A one-dimensional mixture of three Bose gases with contact repulsion

Spinless particles fill an infinite line, with ħ = 1, total density 1 and pair potentials λc δ(x − x′). We bound the ground-state energy per particle, E, at λ = 0.02, 0.2, 0.5 and 10.

Species | Density | Mass | c with A | c with B | c with C
A (boson) | 0.3 | 1 | 2 | 1 | 1
B (boson) | 0.3 | 4 | 1 | 4 | 3
C (boson) | 0.4 | 5 | 1 | 3 | 4

Bounds on E and e(γ) are rounded outwards (lower ones down, upper ones up). Gaps come from the printed numbers.

A Lieb–Liniger gas of density n, inverse mass μ and coupling g has the energy density μn³e(γ)/2, with γ = g/(μn). Here e rises from γ at weak coupling to π²/3, and is enclosed from its integral equation, at the unrounded γ. The lowest state of any symmetry is bosonic, so this is a lower bound for any set of species that share μ and g. Split H into such pieces, where the μ's of those that hold a species add to at most its 1/mass, and the g's of those that hold a pair to at most its λc. The pieces' energies add to a lower bound.

λ | Piece | n | μ | g | γ | e(γ) ≥ | Energy
0.02 | ABC | 1 | 0.077 | 0.02 | 0.260 | 0.2079 | 0.008004
0.02 | BC | 0.7 | 0.097 | 0.04 | 0.589 | 0.4194 | 0.006977
0.02 | A | 0.3 | 0.923 | 0.02 | 0.0722 | 0.06432 | 0.000801
0.02 | B | 0.3 | 0.076 | 0.02 | 0.877 | 0.5775 | 0.000593
0.02 | C | 0.4 | 0.026 | 0.02 | 1.92 | 1.023 | 0.000851
So E ≥ 0.01722.
0.2 | ABC | 1 | 0.099 | 0.2 | 2.02 | 1.057 | 0.05232
0.2 | BC | 0.7 | 0.101 | 0.4 | 5.66 | 1.870 | 0.03239
0.2 | A | 0.3 | 0.901 | 0.2 | 0.740 | 0.5047 | 0.00614
0.2 | B | 0.3 | 0.05 | 0.2 | 13.3 | 2.501 | 0.00169
So E ≥ 0.0925. Unused coupling: CC 0.2.
0.5 | ABC | 1 | 0.12 | 0.5 | 4.17 | 1.618 | 0.0971
0.5 | BC | 0.7 | 0.076 | 1 | 18.8 | 2.693 | 0.0351
0.5 | A | 0.3 | 0.88 | 0.5 | 1.89 | 1.012 | 0.0120
0.5 | B | 0.3 | 0.054 | 0.5 | 30.9 | 2.903 | 0.0021
0.5 | C | 0.4 | 0.004 | 0.5 | 313 | 3.248 | 0.0004
So E ≥ 0.146.
10 | ABC | 1 | 0.2 | 9.2 | 46.0 | 3.0219 | 0.3022
10 | AB | 0.6 | 0.05 | 0.77 | 25.7 | 2.8341 | 0.0153
10 | A | 0.3 | 0.75 | 10.03 | 44.6 | 3.0140 | 0.0305
So E ≥ 0.348. Unused coupling: AB 0.03, AC 0.8, BB 30.03, BC 20.8, CC 30.8.

From above, a group of species shares one Lieb–Liniger wavefunction, with μ averaged over its particles and g over its pairs. Groups that overlap are independent, and add the mean field λc n n′ for each two of their species. Separate domains divide the line; n is then the density inside one, and its energy is weighted by its share.

λ | Group | Domain (share) | n | μ | g | γ | e(γ) ≤ | Energy
0.02 | A | 1 (1) | 0.3 | 1 | 0.04 | 0.133 | 0.1139 | 0.001538
0.02 | BC | 1 (1) | 0.7 | 31/140 | 86/1225 | 0.453 | 0.3368 | 0.012790
Mean field adds 0.004200, so E ≤ 0.01853.
0.2 | A | 1 (1) | 0.3 | 1 | 0.4 | 1.33 | 0.7925 | 0.01070
0.2 | BC | 1 (1) | 0.7 | 31/140 | 172/245 | 4.53 | 1.688 | 0.06410
Mean field adds 0.04200, so E ≤ 0.1168.
0.5 | A | 1 (1) | 0.3 | 1 | 1 | 3.33 | 1.436 | 0.0194
0.5 | BC | 1 (1) | 0.7 | 31/140 | 86/49 | 11.3 | 2.397 | 0.0910
Mean field adds 0.1050, so E ≤ 0.216.
10 | A | 1 (0.4) | 0.75 | 1 | 20 | 26.7 | 2.850 | 0.2405
10 | B | 2 (0.27) | 10/9 | 0.25 | 40 | 144 | 3.201 | 0.1482
10 | C | 3 (0.33) | 40/33 | 0.2 | 40 | 165 | 3.212 | 0.1888
So E ≤ 0.578.

Method | λ = 0.02 | λ = 0.2 | λ = 0.5 | λ = 10
E ≥, pieces of one species (0.03 s per λ) | 0.00789 | 0.0334 | 0.047 | 0.073
E ≥, pieces of up to two species (0.06 s) | 0.01679 | 0.0798 | 0.114 | 0.208
E ≥, pieces of up to three species (0.07 s) | 0.01722 | 0.0925 | 0.146 | 0.348
E ≤, all independent | 0.01930 | 0.1475 | 0.333 | 5.774
E ≤, one group | 0.02021 | 0.1477 | 0.280 | 0.694
E ≤, all apart | 0.02651 | 0.1603 | 0.269 | 0.578
E ≤, best grouping | 0.01853 | 0.1168 | 0.216 | 0.578
best gap/upper bound | 7.1% | 21% | 32% | 40%